Testing the textbook uncertainty estimate for a Coulomb potential with a 1/r³ core on the half-line

(a) A particle on the half-line x > 0, with ψ(0) = 0, has H = −d²/dx² + V with V = 1/x³ − 4/x (ħ²/2m = 1). E₀ is its lowest energy. The kinetic energy here is at least (9/4)/⟨x²⟩. Let C be the minimum over s > 0 of F = 9/(4s²) + V(s). Prove or refute the claim E₀ ≥ C.
(b) As in (a), with V = 4/x³ − 4/x.

Bounds are rounded outwards (lower ones down, upper ones up). Gaps and percentages come from the rounded numbers as printed.

(a) Writing ψ = xf(x) makes f a radial function in 3 dimensions, with ∇²f = f″ + 2f′/x and weight x².

Jensen's inequality would settle it if V were convex in x², but −4/x is concave in it. Here F = −4/s + 9/(4s²) + 1/s³, and
  s³(F + 69/50) = 69s³/50 − 4s² + 9s/4 + 1 = (69/50)s(s − 8/5)² + (52/125)(s − 31/20)² + 17s/2500 + 7/12500 ≥ 0
while F(5/3) = −12/5 + 81/100 + 27/125 = −687/500 = −1.374. So C is at most that, and at least −69/50 = −1.38.

Take f = φ = x^(3/2) e^(−3x/2), so that f′/φ = 3/(2x) − 3/2. Averaging over the normalized φ², ⟨xⁿ⁺¹⟩/⟨xⁿ⟩ = (n + 6)/3, so ⟨1/x³⟩ = 9/20, ⟨1/x²⟩ = 9/20 and ⟨1/x⟩ = 3/5. Then
  kinetic = ⟨9/4 − 9/(2x) + 9/(4x²)⟩ = 9/4 − 27/10 + 81/80 = 9/16
  potential = ⟨−4/x + 1/x³⟩ = −12/5 + 9/20 = −39/20
and E₀ ≤ 9/16 − 39/20 = −111/80 = −1.3875. That is less than C, so the claim is false.

A valid lower bound. For real W(x), integrating ‖f′ + Wf‖² by parts gives H = A†A + U, with A = d/dx + W and U = V + div W − W², where div W = W′ + 2W/x (it is enough to treat f that vanish near x = 0). As A†A ≥ 0, E₀ ≥ inf U, and a number lies under U if the difference can be written with no negative term. With W = b + a/x, U = −b² + (−2ab + 2b − 4)/x + (a − a²)/x² + 1/x³, and inf U is largest near a = −0.917 and b = 1.24. For W = 5/4 − 1/x,
  div W = 5/(2x) − 1/x² and W² = 25/16 − 5/(2x) + 1/x²
  U = −25/16 + 1/x − 2/x² + 1/x³
  x³(U + 25/16) = x² − 2x + 1 = (x − 1)² ≥ 0
so E₀ ≥ −25/16 = −1.5625.

So −1.5625 ≤ E₀ ≤ −1.3875, a gap of 13% of the binding energy. Numerically (uncertified) E₀ ≈ −1.39567. On the same scale the lower bound misses it by 12%, and the upper by 0.59%. C ≈ −1.37697 lies above the numerical E₀ by 1.3% of that scale.

(b) Jensen's inequality would settle it if V were convex in x², but −4/x is concave in it. Here F = −4/s + 9/(4s²) + 4/s³, and
  s³(F + 99/100) = 99s³/100 − 4s² + 9s/4 + 4 = (99/100)s(s − 7/3)² + (31/50)(s − 157/62)² + 151/6200 ≥ 0
while F(5/2) = −8/5 + 9/25 + 32/125 = −123/125 = −0.984. So C is at most that, and at least −99/100 = −0.99.

With W = b + a/x, U = −b² + (−2ab + 2b − 4)/x + (a − a²)/x² + 4/x³, and inf U is largest near a = −1.53 and b = 0.976. For W = 19/20 − 3/(2x),
  div W = 19/(10x) − 3/(2x²) and W² = 361/400 − 57/(20x) + 9/(4x²)
  U = −361/400 + 3/(4x) − 15/(4x²) + 4/x³
  x³(U + 193/200) = x³/16 + 3x²/4 − 15x/4 + 4 = (x − 2)²(x/16 + 1) ≥ 0
so E₀ ≥ −193/200 = −0.965. That exceeds C, so the claim is true here.

Upper bound. The mean energy of any trial state is at least E₀. Take f = φ = x^(7/3) e^(−7x/6), so that f′/φ = 7/(3x) − 7/6. Averaging over the normalized φ², ⟨xⁿ⁺¹⟩/⟨xⁿ⟩ = (3n + 23)/7, so ⟨1/x³⟩ = 49/680, ⟨1/x²⟩ = 49/340 and ⟨1/x⟩ = 7/20. Then
  kinetic = ⟨49/36 − 49/(9x) + 49/(9x²)⟩ = 49/36 − 343/180 + 2401/3060 = 49/204
  potential = ⟨−4/x + 4/x³⟩ = −7/5 + 49/170 = −189/170
and E₀ ≤ 49/204 − 189/170 = −889/1020 < −0.8715.

So −0.9650 ≤ E₀ ≤ −0.8715, a gap of 14% of the zero-point energy (0.665). Numerically (uncertified) E₀ ≈ −0.87509. On the same scale the lower bound misses it by 14%, and the upper by 0.54%. C ≈ −0.98675 lies below the numerical E₀ by 17% of that scale.